An electron outside a charged metal sphere

The sphere has radius a = 15 and charge 1, and the electron has ℓ = 0. At height z, with the centrifugal term included, v = 0.25/z − 0.25/(z + 30) − 7.5/(z + 15)² + 1/(z + 15). In atomic units H = −½ d²/dz² + V on the continuum z > 0, with a hard wall at 0 and V = −v. Enclose E, the second level.

Bounds are rounded outwards (lower ones down, upper ones up). Gaps come from the printed numbers.

Near 0, v ≈ 0.25/z + 0.025, and far out v ≈ 1/(z + 15) + 1687.5/(z + 15)⁴.

Some values, each from the unrounded v:
z | z·v | V
0.6 | 0.265 | −0.442
2 | 0.300 | −0.150
5 | 0.371 | −0.0741
9 | 0.450 | −0.0500
10 | 0.468 | −0.0468
20 | 0.599 | −0.0299
30 | 0.681 | −0.0227
50 | 0.774 | −0.0155
90 | 0.858 | −0.00954

Temple's E ≥ ⟨H⟩ − variance/(ρ − ⟨H⟩) needs a floor ρ under all but two levels. Counting nodes in a staircase below V gives ρ = −0.01637.

Lehmann's and Ritz's bounds from z (1 + (α − 0.25)z)exp(−αz), with a geometric sequence of α chosen afresh in each row. The moments (uncertified) are Ritz's, and the variance is that of the mixture with the highest Temple bound. Gaps are relative to the binding at the best upper bound.
functions | first α | ratio | ⟨z⟩ | ⟨v⟩ | variance | lower | upper | gap/binding | seconds, given the α
2 | 0.17 | 1.2 | 19.6 | 0.0378 | 5.5e-7 | −0.025331 | −0.025268 | 0.0025 | 0.01
3 | 0.2 | 1.5 | 18.5 | 0.0393 | 1.6e-7 | −0.025323 | −0.025304 | 7.5e-4 | 0.02
4 | 0.2 | 1.2 | 18.7 | 0.0390 | 5.1e-8 | −0.0253111 | −0.0253084 | 1.1e-4 | 0.02
6 | 0.2 | 1.2 | 18.7 | 0.0390 | 2.1e-9 | −0.025309551 | −0.025309495 | 2.2e-6 | 0.02
9 | 0.1 | 1.2 | 18.7 | 0.0389 | 5.4e-12 | −0.02530951351 | −0.02530951300 | 2.0e-8 | 0.02

So −0.02530951351 ≤ E ≤ −0.02530951300. Half of the variance comes from z < 26 with two functions, and from z < 60 with 9. The state is bound by about 689 meV, 0.99 nm above the wall on average.

Some low levels:
level | lower | upper
1 | −0.054853 | −0.054852
2 | −0.025310 | −0.025309
3 | −0.016042 | −0.016041
4 | −0.011307 | −0.011306